Forces and potentials from energy bounds for ¹Σ⁺, ³Σ⁺ and ³Π in BLiH⁷⁺ (line, R = 0.5 bohr)

Two electrons move in the continuum around fixed nuclei: B, Li and H lie on a line in that order, with spacing R, where R = 0.5. In atomic units Ĥ = h₁ + h₂ + 1/r₁₂, with h = −∇²/2 − 5/r_B − 3/r_Li − 1/r_H. Energies omit the nuclear repulsion, 3/0.5 + 15/0.5 + 5/1 = 41. The point group is C∞v, of whose rotations about the z axis only multiples of 45° are used to sort the states. In each of the sectors ¹Σ⁺ (totally symmetric), ³Σ⁺ and ³Π (transforming like x), the levels are E₀ ≤ E₁ ≤ …, with each multiplet counted once. What does an enclosure of E₀ prove about the exact state?

Bounds are rounded outwards (lower ones and ρ down, upper ones up), and the factor 2λ + 2c − s is rounded up. Relative widths come from the printed numbers.

Certified lower bounds on the levels of h include −20.056 (1σ), −12.000 (2σ), −7.969 (1π), −6.833 (3σ), −5.341 (4σ), −4.561 (2π) and −3.848 (3π). Their sums bound the levels of Ĥ, as the repulsion is positive. Bazley's projection, 1/r₁₂ ≥ (Q r₁₂ Q)⁻¹ with Q spanned by the pairs of 37 orbitals, restores part of it:

sector | some low configurations without repulsion | Bazley's E₀ ≥ | Bazley's E₁ ≥
¹Σ⁺ | (1σ)² −40.112, 1σ 2σ −32.056, 1σ 3σ −26.889 | −37.450 | −29.927
³Σ⁺ | 1σ 2σ −32.056, 1σ 3σ −26.889, 1σ 4σ −25.397 | −30.540 | −25.791
³Π | 1σ 1π −28.025, 1σ 2π −24.617, 1σ 3π −23.904 | −26.676 | −23.721

A normalized ψ of K correlated Gaussians has λ = ⟨Ĥ⟩ and r = (Ĥ − λ)ψ. Even with half its kinetic energy, h is certified to stay above −34. So with T the electrons' kinetic energy and any s > 0, Ĥ + c ≥ (T + s)/2 for c = 68 + s/2. Given ρ ≤ E₁ and μ ≥ ⟨r|(Ĥ + c)⁻¹|r⟩, the weighted Temple inequality bounds λ − E₀ by ε = μ(ρ + c)/(ρ − λ). Where Bazley's bound on E₀ is closer, ε is the distance to that. The part χ of ψ orthogonal to the exact state lies above ρ and has ⟨χ|Ĥ − E₀|χ⟩ ≤ ε, so ‖χ‖² ≤ b = ε/(ρ − λ) and ⟨χ|T|χ⟩ ≤ τ = 2ε + (2λ + 2c − s)b. By hydrogen's inequality ⟨χ|1/r|χ⟩ ≤ ‖χ‖‖∇χ‖, its 1/r₁₂ is at most √(bτ), and its Σ1/r over both electrons twice that. For an operator A ≥ 0, √⟨A⟩ obeys the triangle inequality, so the exact mean lies between the two values (√⟨ψ|A|ψ⟩ ± √⟨χ|A|χ⟩)², once the larger is divided by 1 − b. Each step is rounded outwards, with μ covering the rounding of λ, and each ± has one more unit in its last digit for the rounding of the root before it.

¹Σ⁺ has ρ = −29.927, s = 20 and c = 78. Some smaller bases give:

K | λ | μ | ε | b | τ | √(T in ψ) ± √τ | exact T
32 | −37.2202 | 0.00626 | 0.0413 | 0.00567 | 0.432 | 4.707 ± 0.659 | [16, 29]
64 | −37.22245 | 0.000641 | 0.00423 | 0.000580 | 0.0442 | 4.708 ± 0.212 | [20.2, 24.3]
128 | −37.222670 | 4.38×10⁻⁵ | 0.000289 | 3.97×10⁻⁵ | 0.00303 | 4.7077 ± 0.0552 | [21.6, 22.7]

At K = 256 (24 s), λ = −37.2226843 and μ = 4.59×10⁻⁶. Rounding up, ε = 0.0000303, b = 0.0000303/7.2956843 = 4.16×10⁻⁶, τ = 2·0.0000303 + 61.56·4.16×10⁻⁶ = 0.000317 and √(bτ) = 3.64×10⁻⁵.

A | mean in ψ | its root ± √(bound in χ) | exact mean | relative width
T | 22.16220 | 4.7077 ± 0.0180 | [21.99, 22.34] | 1.6%
1/r₁₂ | 2.747052 | 1.65742 ± 0.00605 | [2.727, 2.768] | 1.5%
Σ1/r_B | 8.876344 | 2.97932 ± 0.00855 | [8.82, 8.93] | 1.2%
Σ1/r_Li | 5.128831 | 2.26469 ± 0.00855 | [5.090, 5.168] | 1.5%
Σ1/r_H | 2.363720 | 1.53744 ± 0.00855 | [2.337, 2.391] | 2.3%

³Σ⁺ has ρ = −25.791, s = 20 and c = 78. Some smaller bases give:

K | λ | μ | ε | b | τ | √(T in ψ) ± √τ | exact T
32 | −30.500 | 0.0133 | 0.040 | 0.00850 | 0.718 | 4.757 ± 0.849 | [15, 32]
64 | −30.5063 | 0.00145 | 0.0161 | 0.00342 | 0.289 | 4.757 ± 0.539 | [17, 29]
128 | −30.50685 | 0.000111 | 0.00123 | 0.000261 | 0.0221 | 4.757 ± 0.150 | [21.2, 24.1]

At K = 256 (25 s), λ = −30.506893 and μ = 1.69×10⁻⁵. Rounding up, ε = 0.000188, b = 0.000188/4.715893 = 3.99×10⁻⁵, τ = 2·0.000188 + 74.99·3.99×10⁻⁵ = 0.00337 and √(bτ) = 0.000367.

A | mean in ψ | its root ± √(bound in χ) | exact mean | relative width
T | 22.62484 | 4.7566 ± 0.0582 | [22.0, 23.2] | 5.3%
1/r₁₂ | 1.51566 | 1.2311 ± 0.0193 | [1.468, 1.564] | 6.3%
Σ1/r_B | 6.95809 | 2.6378 ± 0.0272 | [6.81, 7.11] | 4.3%
Σ1/r_Li | 5.57672 | 2.3615 ± 0.0272 | [5.44, 5.71] | 4.8%
Σ1/r_H | 3.12679 | 1.7683 ± 0.0272 | [3.03, 3.23] | 6.4%

³Π has ρ = −23.721, s = 20 and c = 78 (its Gaussians also reach ³Φ, which Bazley's bound puts above −22.032). Some smaller bases give:

K | λ | μ | ε | b | τ | √(T in ψ) ± √τ | exact T
32 | −26.6391 | 0.00461 | 0.0369 | 0.0127 | 1.13 | 4.13 ± 1.08 | [9, 28]
64 | −26.6408 | 0.000708 | 0.0132 | 0.00453 | 0.402 | 4.134 ± 0.636 | [12, 23]
128 | −26.64110 | 0.000169 | 0.00315 | 0.00108 | 0.0957 | 4.134 ± 0.311 | [14.6, 19.8]

At K = 256 (45 s), λ = −26.641152 and μ = 4.58×10⁻⁵. Rounding up, ε = 0.000852, b = 0.000852/2.920152 = 0.000292, τ = 2·0.000852 + 82.72·0.000292 = 0.0259 and √(bτ) = 0.00276.

A | mean in ψ | its root ± √(bound in χ) | exact mean | relative width
T | 17.0863 | 4.134 ± 0.162 | [15.7, 18.5] | 16%
1/r₁₂ | 1.33554 | 1.1557 ± 0.0527 | [1.21, 1.47] | 19%
Σ1/r_B | 6.18256 | 2.4865 ± 0.0744 | [5.81, 6.57] | 12%
Σ1/r_Li | 3.98124 | 1.9953 ± 0.0744 | [3.68, 4.29] | 15%
Σ1/r_H | 2.20650 | 1.4854 ± 0.0744 | [1.99, 2.44] | 20%

The total energy E is E₀ ∈ [λ − ε, λ] plus the centres' own 41. The virial theorem gives the force on a uniform stretch, −R dE/dR = E + ⟨T⟩:

state | E | E + ⟨T⟩ | dE/dR | the frame tends to
¹Σ⁺ | [3.7772, 3.7774] | [25.7672, 26.1174] | [−52.24, −51.53] | expand
³Σ⁺ | [10.4929, 10.4932] | [32.4929, 33.6932] | [−67.4, −64.9] | expand
³Π | [14.3579, 14.3589] | [30.0579, 32.8589] | [−65.8, −60.1] | expand

The exact means are ordered (with overlapping ones in braces) as follows.
T: ³Π < {¹Σ⁺, ³Σ⁺}
1/r₁₂: {³Π, ³Σ⁺} < ¹Σ⁺
Σ1/r_B: ³Π < ³Σ⁺ < ¹Σ⁺
Σ1/r_Li: ³Π < ¹Σ⁺ < ³Σ⁺
Σ1/r_H: {³Π, ¹Σ⁺} < ³Σ⁺